Density-matrix bounds for AlCl⁺ as its bond stretches, (9e, 8o)

The bond length is set to r = 1.7, 2.04, 2.4, 3, 3.5, 4.1 and 5.1 Å. At each point H is the Coulomb Hamiltonian of 9 electrons in the 8 natural orbitals of a ²A₁ CASSCF/cc-pVDZ solution, with 10 inner orbitals (6 a₁, 2 b₁, 2 b₂) kept full. This finite model is defined by its integrals in double precision, and its lower bounds say nothing about the continuum.

Orbitals at 2.04 Å (C2v labels; main atomic weights; outer means beyond the valence shells):
1 (a₁): mainly s (σ); Cl 3s 75%, Al 3p 10%
2 (b₁), 3 (b₂): Cl 3pπ
4 (a₁): σ; Cl 3p 69%, Cl 3s 15%
5 (a₁): σ on Al; Al 3s 64%, Al 3p 27%
6 (a₁): outer σ
7 (b₁), 8 (b₂): outer π

E(r) is H's lowest doublet eigenvalue, in millihartree (mEh) from −701.178 hartree. The correlation energy will mean its depth below Φ, the high-spin determinant of these orbitals with most weight in that state. How do the lower bounds hold up along this path, and what do they prove about its shape?

Energy bounds are rounded outwards (lower ones down, upper ones up). The gaps and percentages that follow come from the printed numbers.

⟨H⟩ is linear in the one- and two-electron density matrices (the moments), so its minimum under conditions that every state obeys is a lower bound, here certified in interval arithmetic. The minimizing moments are called the optimum. With annihilators a, occupations n = a†a and their total N, ⟨B†B⟩ ≥ 0 for any linear combination B of monomials aa (D), a†a† (Q) or a†a (G). For aaa (T1) or a†aa (T2), the three-electron terms cancel in ⟨B†B + BB†⟩ ≥ 0. With S_z = S = 1/2, the sum rules are ⟨X(N↑ − 5)⟩ = ⟨X(N↓ − 4)⟩ = ⟨XS₊⟩ = 0 for X = 1 or a†a.

Full CI gives the trial state Ψ (²A₁), which is numerically exact, so the gaps below are the lower bounds' own slack.
r | natural occupations | weight of Φ | correlation energy | E ≤
1.7 Å | 2.00 1.99 1.99 1.97 1.00 0.02 0.02 0.02 | 0.97 | 54.6 | 22.950
2.04 Å | 2.00 1.98 1.98 1.97 1.00 0.02 0.02 0.02 | 0.97 | 56.4 | −56.571
2.4 Å | 2.00 1.99 1.99 1.96 1.00 0.04 0.02 0.02 | 0.96 | 60.6 | −28.662
3 Å | 1.99 1.99 1.99 1.94 1.01 0.06 0.01 0.01 | 0.95 | 49.4 | 1.937
3.5 Å | 1.99 1.99 1.99 1.94 1.01 0.06 0.01 0.01 | 0.96 | 45.2 | 1.733
4.1 Å | 1.99 1.99 1.99 1.94 1.01 0.06 0.01 0.01 | 0.96 | 44.7 | 0.745
5.1 Å | 1.99 1.99 1.99 1.94 1.01 0.06 0.01 0.01 | 0.96 | 44.5 | −0.031

Lower bounds, with each gap as a share of the correlation energy:
r | DQ | DQG | DQG+T1 | DQG+T1+T2
1.7 Å | −210 (427%) | 17.11 (11%) | 21.070 (3.4%) | 22.861 (0.16%)
2.04 Å | −308 (446%) | −62.85 (11%) | −58.63 (3.7%) | −56.672 (0.18%)
2.4 Å | −280 (415%) | −35.86 (12%) | −31.47 (4.6%) | −28.783 (0.20%)
3 Å | −171.9 (352%) | −10.87 (26%) | −3.48 (11%) | 1.840 (0.20%)
3.5 Å | −172.7 (386%) | −9.30 (24%) | −2.63 (9.7%) | 1.673 (0.13%)
4.1 Å | −184.1 (414%) | −8.57 (21%) | −2.49 (7.2%) | 0.700 (0.10%)
5.1 Å | −213 (479%) | −8.41 (19%) | −2.65 (5.9%) | −0.072 (0.092%)
mean seconds | 0.3 | 0.5 | 1 | 7.7

Next is the DQG optimum, uncertified. An eigenvalue is the least value of a condition's mean square over B with coefficients of norm 1 (– if above −10⁻⁵). At 3 Å, 3.5 Å, 4.1 Å and 5.1 Å another doublet is so close that the optimum may resemble a mixture of states.
r | DQG gap | largest difference from Ψ's occupations | T1 eigenvalue | T2 eigenvalue | gap closed by T1
1.7 Å | 5.84 | 0.0046 | −0.0046 | −0.0071 | 68%
2.04 Å | 6.279 | 0.0054 | −0.0054 | −0.0079 | 67%
2.4 Å | 7.198 | 0.0075 | −0.0054 | −0.0072 | 61%
3 Å | 12.807 | 0.35 | −0.0066 | −0.0074 | 58%
3.5 Å | 11.033 | 0.36 | −0.0056 | −0.0077 | 60%
4.1 Å | 9.315 | 0.28 | −0.0052 | −0.0059 | 65%
5.1 Å | 8.379 | 0.20 | −0.0046 | −0.0055 | 69%

At 2.04 Å, Ψ has the leading weights |22221000⟩ 0.970, |21211110⟩ 0.0047, |22111101⟩ 0.0047 (digits are occupations of that point's natural orbitals, in order). The DQG optimum violates T2, for example on orbitals 2 [Cl 3pπ], 4 [σ], 6 [outer σ] and 7 [outer π]. Take B₁ = a†₇↑a₇↓a₄↓ and B₂ = a†₆↑a₇↓a₂↓ (braces are anticommutators).
rounded mean of | Ψ | DQG
{B₁†, B₁} = n₄↓(1−n₇↑)n₇↓ + (1−n₄↓)n₇↑(1−n₇↓) = n₇↑ − n₄↓n₇↑ + n₄↓n₇↓ − n₇↑n₇↓ | 0.0046 | 0.0031
{B₂†, B₂} = n₂↓(1−n₆↑)n₇↓ + (1−n₂↓)n₆↑(1−n₇↓) | 0.0026 | −0.0006
{B₁†, B₂} = −[n₇↓ + (1−n₇↓)]a†₄↓a†₆↑a₇↑a₂↓ = −a†₄↓a†₆↑a₇↑a₂↓ | 0.0022 | 0.0034
The last column's −0.0006 for B₂ is already impossible, and the cross term makes it worse. For B = B₁ − B₂, ⟨B†B + BB†⟩ = 0.0031 − 0.0006 − 2×0.0034 = −0.0043, against 0.0028 in Ψ. Alone, this 2×2 block gives E ≥ −62.71, closing 2.2% of the gap.

That optimum also violates T1, for example on orbitals 2, 3 [Cl 3pπ] and 7, 8 [outer π]. Take B₁ = a₇↓a₃↓a₃↑ and B₂ = a₈↑a₃↓a₂↓.
rounded mean of | Ψ | DQG
{B₁†, B₁} = n₃↑n₃↓n₇↓ + (1−n₃↑)(1−n₃↓)(1−n₇↓) = 1 − n₃↑ − n₃↓ − n₇↓ + n₃↑n₃↓ + n₃↑n₇↓ + n₃↓n₇↓ | 0.0101 | 0.0088
{B₂†, B₂} = n₂↓n₃↓n₈↑ + (1−n₂↓)(1−n₃↓)(1−n₈↑) | 0.0065 | 0.0020
{B₁†, B₂} = [n₃↓ + (1−n₃↓)]a†₃↑a†₇↓a₈↑a₂↓ = a†₃↑a†₇↓a₈↑a₂↓ | −0.0053 | −0.0065
In the last column the cross term's size exceeds the Cauchy–Schwarz limit √(0.0088×0.0020) = 0.0042. For B = B₁ + 2B₂, ⟨B†B + BB†⟩ = 0.0088 + 4×0.0020 − 4×0.0065 = −0.0092, against 0.0149 in Ψ. Alone, this 2×2 block gives E ≥ −62.77, closing 1.3% of the gap.

At 3 Å, where the DQG gap is largest in mEh, Ψ has the leading weights |22221000⟩ 0.947, |22201200⟩ 0.020, |22211100⟩ 0.014. The DQG optimum violates T1, for example on orbitals 2 [Cl 3pπ] and 7 [outer Cl dπ]. For B = a₇↑a₂↓a₂↑, {B†, B} = n₂↑n₂↓n₇↑ + (1−n₂↑)(1−n₂↓)(1−n₇↑) = 1 − n₂↑ − n₂↓ − n₇↑ + n₂↑n₂↓ + n₂↑n₇↑ + n₂↓n₇↑ has the mean 0.001 in Ψ, but −0.002 in that optimum. Alone, this inequality gives E ≥ −10.75, closing 0.9% of the gap.

That optimum also violates T2, for example on orbitals 5 [Cl 3pσ] and 7 [outer Cl dπ]. For B = a†₇↑a₇↓a₅↓, {B†, B} = n₅↓(1−n₇↑)n₇↓ + (1−n₅↓)n₇↑(1−n₇↓) = n₇↑ − n₅↓n₇↑ + n₅↓n₇↓ − n₇↑n₇↓ has the mean 0.0019 in Ψ, but −0.0018 in that optimum. Alone, this inequality gains next to nothing.

At 5.1 Å, Ψ has the leading weights |22221000⟩ 0.958, |22201200⟩ 0.028, |11222010⟩ 0.0038. The DQG optimum violates T1, for example on orbitals 2 [Cl 3pπ] and 7 [outer Cl dπ]. For B = a₇↑a₂↓a₂↑, {B†, B} = n₂↑n₂↓n₇↑ + (1−n₂↑)(1−n₂↓)(1−n₇↑) = 1 − n₂↑ − n₂↓ − n₇↑ + n₂↑n₂↓ + n₂↑n₇↑ + n₂↓n₇↑ has the rounded mean 0.000 in Ψ, but −0.002 in that optimum. Alone, this inequality, the better of two tried, gives E ≥ −8.25, closing 1.9% of the gap.

One point's lower bound and another's upper bound enclose E(5.1 Å) − E(2.04 Å), which the trial energies put at 56.54.
conditions | at least | at most | width over that
DQG | −8.41 − (−56.571) = 48.161 | −0.031 − (−62.85) = 62.819 | 26%
DQG+T1 | −2.65 − (−56.571) = 53.921 | −0.031 − (−58.63) = 58.599 | 8.3%
DQG+T1+T2 | −0.072 − (−56.571) = 56.499 | −0.031 − (−56.672) = 56.641 | 0.25%
DQG proves that 2.04 Å is the lowest of these points in this orbital space, whereas DQ cannot rule out 1.7 Å, 2.4 Å, 3 Å, 3.5 Å, 4.1 Å or 5.1 Å.